Casimir bounds for spins 2 and 5/2 on an edge-capped tetrahedron

Sites 1, 2, 4 have spin s = 2; sites 3, 5 have spin s = 5/2. H = Σ J Sᵢ·Sⱼ over 8 bonds:
J = 4 on 1–4, 2–4
J = 3 on 1–5
J = 2 on 1–2, 2–3
J = 1 on 1–3, 2–5, 3–4
Bound E₀, the lowest of its 4500 energies, by splitting H into solvable pieces.

Bounds are rounded outwards (lower ones down, upper ones up). Gaps, the slack and its shares come from the printed numbers.

If H is a sum of pieces, E₀ is at least the sum of their lowest eigenvalues. S(A) sums the spins on the sites A, so S(A)² = Σ s(s+1) + 2Σ Sᵢ·Sⱼ. Two such spins of sizes a and b, coupled to c (written a ⊗ b → c), have S(A)·S(B) = [c(c+1) − a(a+1) − b(b+1)]/2.

Minimizing each bond, E₀ ≥ −2×2×(2 + 1) − 3×2×(5/2 + 1) − 2×4×2×(2 + 1) − 3×2×(5/2 + 1) − 2×2×(5/2 + 1) = −116. That would need S₁·S(2,3,4,5) = −2×6 − 2×7 = −26, below its minimum −20.

A star is a site with some of its neighbours. A linear program shares the couplings among stars:
  S₁·S(3,4,5) ≥ −2×(7 + 1) = −16
  2 S₂·S(1,3,4) ≥ −2×2×(13/2 + 1) = −30
  S₄·S(1,2,3) ≥ −2×(13/2 + 1) = −15
  2 S₁·S(4,5) ≥ −2×2×(9/2 + 1) = −22
  S₂·S(4,5) ≥ −2×(9/2 + 1) = −11
Pairs in several pieces get their full J: 2 + 2×1 = 4 on 1–4, 2–4; 2 + 1 = 3 on 1–5. So E₀ ≥ −16 − 30 − 15 − 22 − 11 = −94. No weights do better: ⟨Sᵢ·Sⱼ⟩ = −4 on 1–2, 1–4; −5 on 1–3, 2–3, 2–5, 3–4; −7 on 1–5; −6 on 2–4 obeys all such inequalities at this energy. But it makes S(1,2,3,4)² = 26.75 + 2×(−2×4 − 3×5 − 6) = −31.25, below its minimum 0.75.

Adding triangles and tetrahedra:
  0.5 S(1,2,3,4)² ≥ 0.5×(1/2)×(3/2) = 0.375
  S₁·S(4,5) ≥ −2×(9/2 + 1) = −11
  0.5 S(1,2,5)² ≥ 0.5×(1/2)×(3/2) = 0.375
  S₂·S(3,4) ≥ −2×(9/2 + 1) = −11
  2 S₄·S(1,2) ≥ −2×2×(4 + 1) = −20
  S₁·S₅ ≥ −2×(5/2 + 1) = −7
Pairs in several pieces get their full J: 2×1 = 2 on 1–2, 2–3; 2 + 2×1 = 4 on 1–4, 2–4; 3×1 = 3 on 1–5. Subtract the squares' s(s+1) terms, 2.5×6 + 1×8.75 = 23.75. So E₀ ≥ 0.375 − 11 + 0.375 − 11 − 20 − 7 − 23.75 = −72. Bicliques such as S(1,2)·S(3,4,5) gain nothing.

S(A)², S(B)² and S(A)·S(B) commute, so mixed pieces are solvable too, bonded or not:
  S(3,5)·S(1,2,4) + S(1,2,4)² is least at 5 ⊗ 3 → 2: (−18) + 12 = −6
  2 S₁·S(4,5) − 0.5 S(4,5)² is least at 2 ⊗ 9/2 → 5/2: 2×(−11) − 0.5×24.75 = −34.375
  S₂·S(3,4) ≥ −2×(9/2 + 1) = −11
  S₂·S₄ ≥ −2×(2 + 1) = −6
Pairs in several pieces get their full J: 2×2 = 4 on 1–4; 2 + 1 = 3 on 1–5; 2×1 = 2 on 2–3; 2 + 2×1 = 4 on 2–4; 1 − 1 = 0 on 4–5. Subtract the squares' s(s+1) terms, −0.5×8.75 + 2.5×6 = 10.625. So E₀ ≥ −6 − 34.375 − 11 − 6 − 10.625 = −68.

Any state's mean energy bounds E₀ from above. A collinear state with 3, 4, 5 down frustrates 1–2, 3–4 and gives −2×16 − 15 − 10 − 2×5 + 5 + 8 = −54. In a coupled state Sᵢ acts as gᵢS(A) (projection theorem), with g = 1 at first. Joining A to B adds the energy K times the product S(A)·S(B), where K = Σ J gᵢgⱼ over the bonds between them:
  Align S(4,5) to 9/2: g = 4/9 for s = 2 and 5/9 for s = 5/2.
  S₁ with S(4,5), 2 ⊗ 9/2 → 5/2: product (8.75 − 6 − 24.75)/2 = −11, K = 4×(4/9) + 3×(5/9) = 31/9, energy −341/9; g scales by (6 − 11)/8.75 = −4/7 and 11/7.
  S(1,4,5) with S₃, 5/2 ⊗ 5/2 → 5: product (30 − 8.75 − 8.75)/2 = 6.25, K = 1×(−4/7) + 1×(44/63) = 8/63, energy 50/63; g scales by 1/2 and 1/2.
  S(1,3,4,5) with S₂, 5 ⊗ 2 → 3: product (12 − 30 − 6)/2 = −12, K = 2×(−2/7) + 2×(1/2) + 4×(22/63) + 1×(55/126) = 95/42, energy −190/7.
So E₀ ≤ −341/9 + 50/63 − 190/7 = −1349/21, with S = 3.

method | certified E₀ | relative gap to −65.398
8 bonds | ≥ −116.000 | 77%
+ 31 stars | ≥ −94.000 | 44%
+ 6 triangles and tetrahedra | ≥ −72.000 | 10%
+ 6 bicliques | ≥ −72.000 | 10%
4 pieces as above | ≥ −68.000 | 4.0%
SDP, ⟨O†O⟩ ≥ 0 for O linear in the spins (10 moments, <0.1 s) | ≥ −79.475 | 22%
SDP, O quadratic (65 moments, <0.1 s) | ≥ −65.508 | 0.17%
collinear | ≤ −54.000 | 17%
coupled | ≤ −64.238 | 1.8%
diagonalization (blocks ≤ 85, <0.1 s) | −65.399 to −65.398 | 0

Uncertified ⟨Sᵢ·Sⱼ⟩ in the ground state (coupled state in brackets): 3.77 (3.43) on 1–2, −4.56 (−3.57) on 1–3, −4.74 (−4.89) on 1–4, −6.07 (−6.11) on 1–5, −5.71 (−6.00) on 2–3, −4.88 (−4.19) on 2–4, −4.95 (−5.24) on 2–5, 4.65 (4.37) on 3–4. The last split's slack, −65.398 + 68 = 2.602, divides among its pieces by how far their means in that state (from unrounded correlations) exceed their minima:
piece | mean | minimum | share
S₂·S₄ | −4.88 | −6 | 43%
2 S₁·S(4,5) − 0.5 S(4,5)² | −33.78 | −34.375 | 23%
S(3,5)·S(1,2,4) + S(1,2,4)² | −5.51 | −6 | 19%
S₂·S(3,4) | −10.59 | −11 | 16%
Rounding makes the shares total 101%.

Diagonalization finds S = 3 for the ground state. It puts other total spins, led by 2, above −61.661, so at least 3.737 higher.